An off-centre donor in a parabolic wire

The confinement has ω_x = 0.1 and ω_y = 0.1. In effective atomic units and without spin, H = ½p² + 0.005(x − 0.5)² + 0.005y² − 1/r. Enclose E, the lowest level with even parity under y → −y and odd parity under z → −z, in the 3D continuum.

Bounds, including intermediate ones, are rounded outwards (lower ones down, upper ones up). Gaps and percentages come from the printed numbers.

Expanded, H = H₀ − 1/r with H₀ = ½p² + 0.005ρ² − 0.005x + 0.00125, where ρ² = x² + y². Its normal modes have Ω = 0.1 along x; Ω = 0.1 along y, and motion along z is free. So its spectrum in the sector starts at E₀ = 0.1.

Dropping the harmonic terms leaves the Coulomb level n = 2, so E ≥ −1/8. Giving 0.445p² to the attraction puts its level n = 2 at −0.125/0.89. Then H₀ − 0.445p² starts at 0.1·√0.11 ≥ 0.0331. Together, E ≥ −0.1074. From above, the trial function r e^(−λr) with nℓ, abs(m) = 2p, 0 has ⟨H⟩ = 0.5λ² − 0.5λ + 0.00125 + 0.015/λ², and λ = 0.62 gives E ≤ −0.0775.

To prove E ≥ ε, show that H − ε has no negative eigenvalue. For a share t of the kinetic energy, write H − ε = [t(p² + λ²)/2 − 1/r] + W. The bracket is diagonal in the Sturmians, which are Coulomb functions with the common exponent λ and ⟨1/r⟩ = 1. Its entries are tλn − 1, with n = radial nodes + ℓ + 1, so only the first few are negative. If W ≥ 0, then W ≥ WP(PWP)⁻¹PW for any projector P (Aronszajn), and with P on a few Sturmians that leaves a finite matrix. For one function φ, with w = ⟨s, Wφ⟩ on each Sturmian s, the determinant changes sign, so that one negative eigenvalue is lifted, if ⟨φ, Wφ⟩ + Σw²/(tλn − 1) < 0. Sturmians left out of a table have w = 0.

Take t = 0.61, λ = 0.7 and ε = −0.0894. Then H₀ − 0.305p² starts at 0.1·√0.39 ≥ 0.062449. That is at least ε + tλ²/2 = 0.06005, so W ≥ 0. For the single Sturmian φ with nℓ, abs(m) = 2p, 0,
  Wφ = [0.546/r − 0.15435 + 0.005ρ² − 0.005x]φ.
The table has each operator's element between s and φ at λ = 1. By scaling, w is their sum with the weights −0.15435/0.7 = −0.2205, 0.005/0.7³ ≈ 0.0145773 and −0.005/0.7² ≈ −0.0102041, plus 0.546 for s = φ.
s (nℓ, abs(m)) | overlap | ρ² | x | w | tλn − 1 | w²/(tλn − 1)
2p, 0 | 2 | 6 | 0 | 0.19246 | −0.146 | −0.25370
3p, 0 | −1 | −9 | 0 | 0.089304 | 0.281 | 0.028382
3d, 1 | 0 | 0 | −3 | 0.030612 | 0.281 | 0.0033349
4p, 0 | 0 | 9√10/5 | 0 | 0.082975 | 0.708 | 0.0097244
4d, 1 | 0 | 0 | √6/2 | −0.012497 | 0.708 | 2.21e-4
4f, 0 | 0 | −12√10/5 | 0 | −0.11063 | 0.708 | 0.017287
5p, 0 | 0 | −3√5/5 | 0 | −0.019558 | 1.135 | 3.37e-4
5f, 0 | 0 | 6√5/5 | 0 | 0.039115 | 1.135 | 0.00135
The last column and ⟨φ, Wφ⟩ = 0.19246 add up to −6.0e-4 < 0. That lifts the bracket's only negative entry, so E ≥ −0.0894.

A mixture φ = Σ c·s does better, at t = 0.75, λ = 0.6 and ε = −0.087. Then H₀ − 0.375p² starts at 0.1·√0.25 ≥ 0.050000. That covers ε + tλ²/2 = 0.048. With ⟨X⟩ for ⟨s, Xφ⟩ at λ = 0.6,
  w = ⟨s, Wφ⟩ = 0.15·n·c − 0.09175⟨1⟩ + 0.005⟨ρ²⟩ − 0.005⟨x⟩.
s (nℓ, abs(m)) | c | ⟨1⟩ | ⟨ρ²⟩ | ⟨x⟩ | w | tλn − 1 | w²/(tλn − 1)
2p, 0 | 8 | 25.00 | 180.6 | 0 | 1.009 | −0.1 | −10.18
3p, 0 | 1 | −8.3333 | −222.22 | 0 | 0.1035 | 0.35 | 0.031
3d, 1 | 0 | 0 | 0 | −54.17 | 0.2709 | 0.35 | 0.2097
4p, 0 | 0 | −2.635 | 79.06 | 0 | 0.6371 | 0.8 | 0.5074
4d, 1 | 0 | 0 | 0 | 10.206 | −0.05103 | 0.8 | 0.0033
4f, 0 | 0 | 0 | −193.25 | 0 | −0.9663 | 0.8 | 1.167
5p, 0 | 0 | 0 | 24.85 | 0 | 0.1243 | 1.25 | 0.012
5d, 1 | 0 | 0 | 0 | 6.365 | −0.03183 | 1.25 | 8.1e-4
5f, 0 | 0 | 0 | 12.423 | 0 | 0.06212 | 1.25 | 0.0031
6p, 0 | 0 | 0 | −16.434 | 0 | −0.08217 | 1.7 | 0.0040
6f, 0 | 0 | 0 | 26.35 | 0 | 0.1318 | 1.7 | 0.010
Here Σ cw = 8.176 and the last column sums to −8.232. Their total is negative, so E ≥ −0.087.

Now P takes all Sturmians with n ≤ N. The upper bound is Rayleigh–Ritz's in the same shells, with its own λ, and both are checked in interval arithmetic.
N | functions | λ | t | lower | upper | gap/binding | seconds, given λ
2 | 1 | 0.65 | 0.68 | −0.0887 | −0.0770 | 0.063 | 0.02
3 | 3 | 0.55 | 0.83 | −0.0860 | −0.0799 | 0.033 | 0.03
4 | 7 | 0.55 | 0.83 | −0.08541 | −0.0832 | 0.012 | 0.02
6 | 22 | 0.8 | 0.48 | −0.084492 | −0.084373 | 6.5e-4 | 0.03
8 | 50 | 0.8 | 0.48 | −0.0844356 | −0.0844285 | 3.8e-5 | 0.03
11 | 125 | 0.8 | 0.48 | −0.08443191 | −0.08443155 | 2.0e-6 | 0.1
15 | 308 | 1 | 0.33 | −0.0844317019 | −0.0844316972 | 2.5e-8 | 0.3
The binding energy obeys 0.1844316972 ≤ E₀ − E ≤ 0.1844317019, and relative gaps use its lower end. The earlier lower bounds fall short of the best upper one by 22% (free atom), 12% (shared kinetic energy), 2.7% (one-function projection) and 1.4% (mixture). For a host like GaN (mass 0.22, permittivity 9.5) the energy unit is 66.3 meV, so this level lies about 12.2 meV below E₀.

Perturbation theory from −1/8 adds 0.06125 at first order, and −0.04224 (ℓ = 1), −0.00195 (ℓ = 2) and −0.02496 (ℓ = 3) at second order. Its total, −0.1329, is below the best lower bound by 26% of the binding energy.

Keeping only the lowest angular momenta, at N = 8 and the same λ, with t searched afresh:
max ℓ | its weight in ψ at N = 15 (uncertified) | lower | upper
1 | 0.9779 | −0.0875 | −0.0798
2 | 0.0030 | −0.0866 | −0.0804
3 | 0.0182 | −0.08458 | −0.08415
4 | 1.5e-4 | −0.08454 | −0.08420
5 | 6.4e-4 | −0.084444 | −0.084411

The best Ritz function's moments (uncertified), with the first trial's in brackets, are ⟨1/r⟩ ≈ 0.294 (0.310), ⟨x²⟩ ≈ 3.17 (3.90), ⟨y²⟩ ≈ 3.12 (3.90), ⟨z²⟩ ≈ 13.9 (11.7) and ⟨x⟩ ≈ 0.199 (0).

Varying the offset, which leaves E₀ the same:
offset | binding at least | at most
0.05 | 0.18517 | 0.18518
0.3 | 0.18491 | 0.18492
0.5 | 0.18443 | 0.18444
0.65 | 0.18391 | 0.18392

The sector's lowest level of H + gx is concave in g, and its slope is the mean ⟨x⟩. So the chords between lower bounds at ±g and E ≤ −0.0844316972 enclose that mean.
g | lower at g | lower at −g | mean ≥ | ≤
0.002 | −0.0841129770 | −0.0849112913 | 0.159 | 0.240
0.0001 | −0.0844119576 | −0.0844518483 | 0.1973 | 0.2016
0.00002 | −0.0844277209 | −0.0844356990 | 0.1988 | 0.2001